Ground-state bootstrap of a Kerr oscillator with one- and two-photon driving

A bosonic mode a has, with no cut-off on the number of quanta,
  H = a†²a² + a†a − 0.5(a† + a) − (a†² + a²).
Bound its lowest eigenvalue E₀ on both sides.

Bounds, including derived ones, are rounded outwards (lower ones down, upper ones up). Widths and growth factors come from the printed numbers, and keep two significant digits.

Means are taken in a ground state, averaged over complex conjugation, so they are real. The equation of motion is
  [a, H] = 2a†a² − 2a† + a − 0.5
For y(m, n) = ⟨a†ᵐaⁿ⟩, stationarity is the recursion
  2(m − n) y(m + 1, n + 1) + 2n y(m + 1, n − 1) + (m − n)(m + n) y(m, n) − 2m y(m − 1, n + 1) + 0.5n y(m, n − 1) − 0.5m y(m − 1, n) + n(n − 1) y(m, n − 2) − m(m − 1) y(m − 2, n) = 0
Some of its first cases, as ⟨[O, H]⟩ = 0, are
  O = a: 2⟨a†a²⟩ − ⟨a⟩ − 0.5 = 0
  O = a²: 4⟨a†a³⟩ + 4⟨a²⟩ − 4⟨a†a⟩ − ⟨a⟩ − 2 = 0
  O = a†a²: 2⟨a†²a³⟩ + 2⟨a³⟩ − ⟨a†a²⟩ + 0.5⟨a²⟩ − ⟨a†a⟩ − 2⟨a⟩ = 0
  O = a³: 6⟨a†a⁴⟩ + 9⟨a³⟩ − 6⟨a†a²⟩ − 1.5⟨a²⟩ − 6⟨a⟩ = 0
No operator lowers the ground energy, so ⟨O†[H, O]⟩ ≥ 0:
  O = a: −2⟨a†²a²⟩ + 2⟨a²⟩ − ⟨a†a⟩ + 0.5⟨a⟩ ≥ 0
  O = a†: 2⟨a†²a²⟩ − 2⟨a²⟩ + 5⟨a†a⟩ − 0.5⟨a⟩ + 1 ≥ 0
  O = a†a: 4⟨a²⟩ + 0.5⟨a⟩ ≥ 0
  O = a²: −4⟨a†³a³⟩ + 4⟨a†a³⟩ − 4⟨a†²a²⟩ + ⟨a†a²⟩ + 2⟨a²⟩ ≥ 0
  O = a†²: 4⟨a†³a³⟩ − 4⟨a†a³⟩ + 28⟨a†²a²⟩ − ⟨a†a²⟩ − 10⟨a²⟩ + 40⟨a†a⟩ − 2⟨a⟩ + 8 ≥ 0

For a short certificate, H equals −1.079 + v†Gv, where the positive pivots of G's Gaussian elimination show that it is a sum of squares:
  v = (a², a†a, a, a†, 1), G = [0.7397, 0, −0.2283, 0, −0.4024; 0, 0.2603, 0.5243, −0.296, −0.367; −0.2283, 0.5243, 1.1367, −0.5976, −0.6222; 0, −0.296, −0.5976, 0.337, 0.4182; −0.4024, −0.367, −0.6222, 0.4182, 0.742], pivots ≈ 0.74, 0.26, 0.010, 2.1×10⁻⁴, 5.3×10⁻⁴
So E₀ ≥ −1.079.

By themselves, squares O†O with O above degree 2 add nothing, since their leading terms can't cancel. They count in the rows that impose both ⟨O†O⟩ ≥ 0 and ⟨O†[H, O]⟩ ≥ 0. The table has the least and greatest ⟨H⟩ that the constraints allow, for all O up to a degree, from exactly checked semidefinite duals. The width between them is relative to 0.0205, the best upper bound's gain over the best coherent state, whose energy is about −1.0548.

constraints | free moments | lower | upper | width | seconds
squares only | 8 | −1.07594 | none | — | 0.02
both, degree 2 | 7 | −1.07594 | −1.0214 | 2.7 | 0.03
both, degree 3 | 10 | −1.07525336 | −1.07502 | 0.011 | 0.06
both, degree 4 | 13 | −1.0752523962 | −1.0752523961 | 4.9×10⁻⁹ | 0.1

A trial state with 70 oscillator states gives E₀ ≤ −1.0752523961. With constraints left out at degree 3, each bound's distance from the opposite end of the best interval, [−1.0752523962, −1.0752523961], grows by the factor in brackets:

restriction | lower | upper
O above degree 2 only annihilates | −1.07586 (×630) | −1.0575 (×76)
O above degree 2 has at most one creation operator | −1.075276 (×24) | −1.0613 (×60)
⟨O†[H, O]⟩ ≥ 0 only to degree 2, stationarity kept | −1.0752612 (×9.1) | −1.0621 (×57)
⟨O†O⟩ only to degree 2 | −1.07592 (×690) | −1.0697 (×24)

With ⟨H⟩ at most the trial state's energy, the constraints bound other means, beside uncertified values.

mean of | certified at degree 3 | an optimum with squares only
a†a | [0.70193, 0.70197] | 0.70
a†²a² | [0.63108, 0.63110] | 0.63
a† + a | [1.65429, 1.65437] | 1.65
a†² + a² | [1.58112, 1.58113] | 1.58

The best coherent state, rounded to a = 0.9, gives E₀ ≤ −1.0539. The ratio ⟨a†²a²⟩/⟨a†a⟩² is in [1.2806, 1.2809], so the quanta are bunched. The variance of i(a† − a) is in [0.8227, 0.8229], below the vacuum's 1.